Bottom of the lowest band, from local energies, in a hexagonal lattice with plane group p3m1

A particle in the infinite continuum has H = −∇² + V, where

V = 0.1 C₁
C₁ = sin x − sin y − sin(x − y)

The coordinates are the phases bᵢ·r of the cell's reciprocal basis, so ∇² = ∂x² + ∂x∂y + ∂y², with energies in units of ħ²b₁²/2m. Reciprocal vectors G = (h, j) have integer entries, and |G|² = h² + hj + j². Bound the least energy E₀, which is measured from V's mean.

Bounds and percentage ranges are rounded outwards (lower limits down, upper ones up). Percentages come from the printed numbers.

Term by term V ≥ −(0.1×3) = −0.3, and subdividing the cell proves V ≥ v = −0.26. To improve on E₀ ≥ −0.26, write H = (∇ + ∇S)†·(∇ + ∇S) + ε, with S real and periodic. Here ε = V + ∇²S − |∇S|² is the local energy of exp(−S). The first term is nonnegative and annihilates exp(−S), so min ε ≤ E₀ ≤ max ε (Barta).

Build S from C₁. Each symmetrized wave C below has −∇²C = tC, so its coefficient in ∇Cᵢ·∇Cⱼ is that in CᵢCⱼ times (tᵢ + tⱼ − t)/2.

wave | t | size at most
C₁ | 1 | 3
C₂ = cos x + cos y + cos(x − y) | 1 | 3
C₃ = cos(2x − y) + cos(x − 2y) + cos(x + y) | 3 | 3
C₄ = cos 2x + cos 2y + cos(2x − 2y) | 4 | 3

C₁² = 3/2 − C₂ + C₃ − (1/2) C₄, so |∇C₁|² = 3/2 − (1/2) C₂ − (1/2) C₃ + (1/2) C₄

For S = s₁C₁, ε has mean −1.5 s₁², and its terms include C₁ times 0.1 − s₁.

The coefficient 0.1 would make ∇²S cancel V. Taking just that, S = 0.1 C₁ gives
ε = −0.015 + 0.005 C₂ + 0.005 C₃ − 0.005 C₄.
The waves add up to at most 0.04500 in size, so E₀ ≥ −0.0600.

Tuned for the true minimum, S = 0.093 C₁ gives
ε = −0.0129735 + 0.007 C₁ + 0.0043245 C₂ + 0.0043245 C₃ − 0.0043245 C₄.
At (0, π), ε ≈ −0.0346, and subdivision proves −0.0369 ≤ ε ≤ 0.019 everywhere.

Since min ε is concave in S, it can be maximized numerically, and then proved by subdivision. The listed waves join S in order of their terms' sizes in the last ε above. The shortfall is measured from the upper end of −0.014983 ≤ E₀ ≤ −0.014982, which Ritz's method and a Schur complement give in 535 fully symmetric functions (the ground state is positive, so it has that symmetry).

waves in S | rounded coefficient of C₁ | E₀ ≥ | relative shortfall | time
C₁ | 0.093 | −0.0369 | 146% | 23 ms
+ C₂, C₃ | 0.092 | −0.0278 | 86% | 19 ms
+ C₄ | 0.099 | −0.0167 | 11% | 24 ms
+ 4 more from the previous row's ε | 0.099 | −0.01563 | 4.3% | 27 ms
+ 8 more from the previous row's ε | 0.100 | −0.01538 | 2.7% | 0.1 s
+ 16 more from the previous row's ε | 0.100 | −0.01531 | 2.2% | 0.8 s

Add one wave to C₁ and optimize again. C₂ with a rounded coefficient of 0.0093 gives E₀ ≥ −0.0279 (removing 41% of the shortfall), C₃ with 0.0027 gives −0.0302 (31%) and C₄ with −0.0016 gives −0.0224 (66%).

Second-order perturbation theory gives −0.1²×(3/2)/1 ≈ −0.01500, which is provably too low, by 0.11% to 0.13% of |E₀|.